Temple's bound with a proved gap for a C₇H₇ radical with one square in the Hubbard model

The molecule is C₇H₇, with the SMILES [CH2]C(=C)C1=CC=C1. Its seven carbons, numbered in that order, have one π orbital each, and the seven bonds are 1–2–3, 4–5–6–7, 2–4 and 4–7. The Hamiltonian is H = −t Σ hᵢⱼ + U Σ nᵢ↑nᵢ↓, where hᵢⱼ = Σσ (c†ᵢσ cⱼσ + h.c.) hops along a bond. Here t = 1 and U = 1, so energies are in units of t.

With seven π electrons and total spin 1/2, this finite lattice model has 784 multiplets, with energies E₀ ≤ E₁ ≤ …. We bound E₀ from both sides, using only products of the Hamiltonian with vectors.

Bounds are rounded outwards: lower ones (including Temple's ρ) down, and upper ones (the mean energies) up. Differences and percentages come from the printed numbers.

Temple's inequality says that a state with mean energy m and variance σ² gives E₀ ≥ m − σ²/(ρ − m), provided that m < ρ ≤ E₁. It follows from ⟨(H − E₀)(H − ρ)⟩ ≥ 0. A Ritz value for E₁ is an upper bound, so it can't serve as ρ. But the repulsion is positive, so no level Eⱼ falls as U grows, and at U = 0 all are known. The Hückel levels are ±2.2361, ±1.4142 and 0 (three times). Listing their occupations from the lowest up, the free doublets begin:

level | occupations | energy
E₀–E₇ | 2221, 22201, 2212, … | −7.3006
E₈–E₂₅ | 222001, 221101, 221011, … | −5.8864
E₂₆–E₄₃ | 2220001, 2211001, 2210101, … | −5.0645

The free E₁ gives ρ = −7.301, but at U = 1 the best trial state has m = −6.0600586, which is above it. So start from E₂₆ ≥ −5.065 and raise U in steps, with the start and the steps planned from the numerical low spectrum up to the final U. Eⱼ ≥ x means that at most j levels lie below x, so finding i of them in a window under x leaves at most j − i below the window, there and at all larger U. Residuals verify each value to 10⁻⁴ (<0.01 s in all, without the planning).

U | known | eigenvalues found below that | conclusion
0.35 | E₂₆ ≥ −5.065 | −5.0832, −5.1245, −5.2026, −5.2156, −5.2250, −5.2269, −5.2386, −5.2637, −5.2665, −5.2843, −5.2871, −5.2877, −5.3054, −5.3219, −5.3337, −5.3443, −5.4084, −5.4124 | E₈ ≥ −5.413
1 | E₈ ≥ −5.413 | −5.4976, −5.5102, −5.5127, −5.5642, −5.6261, −5.7822, −5.8919 | E₁ ≥ −5.892

So ρ = −5.892 is valid at U = 1, whereas such a chain from E₈ is estimated to end near −6.22. The trial states are Lanczos vectors grown from the best combination of the eight lowest free doublets, which has Σ⟨nᵢ↑nᵢ↓⟩ = 1.365, and so m ≈ −7.3006 + 1×1.365. The tridiagonal matrix begins with −5.94, −1.01, 0.66, 2.12, 2.81 on its diagonal and 0.74, 1.78, 2.72, 3.31 beside it. Lehmann's bound is Temple's for the vector of the same Krylov space that makes it highest. Widths are shares of the 0.125 that m gains in all.

Lanczos steps | m ≥ E₀ | σ² | ρ − m | Temple | width | Lehmann | width
0 | −5.9355 | 0.553 | 0.0435 | −18.7 | 10212% | −18.7 | 10212%
1 | −6.045 | 0.0674 | 0.153 | −6.49 | 356% | −6.45 | 324%
2 | −6.056 | 0.0133 | 0.164 | −6.138 | 66% | −6.123 | 54%
3 | −6.0582 | 0.00298 | 0.1662 | −6.077 | 15% | −6.073 | 12%
4 | −6.05869 | 0.000715 | 0.16669 | −6.0630 | 3.4% | −6.0620 | 2.6%
6 | −6.0590 | 0.00107 | 0.1670 | −6.0655 | 5.2% | −6.0602 | 0.96%
8 | −6.059859 | 0.000847 | 0.167859 | −6.0650 | 4.1% | −6.06007 | 0.17%
10 | −6.060036 | 0.000093 | 0.168036 | −6.06059 | 0.44% | −6.060062 | 0.021%
12 | −6.0600586 | 0.0000095 | 0.1680586 | −6.060116 | 0.046% | −6.060062 | 0.0027%

Taking E₀ ≈ −6.0600586, after one step the upper bound is off by 0.015 and Temple's by 0.43. The inequality allows the admixed states to sit at ρ, 0.168 above E₀, while their typical excitation energy σ²/(m − E₀) is 0.0674/0.015 ≈ 4.5. Temple's last bound is −6.060116, and Lehmann's best gives −6.060062 ≤ E₀ ≤ −6.0600586. This doublet is nondegenerate, with the next at least 0.1680586 higher.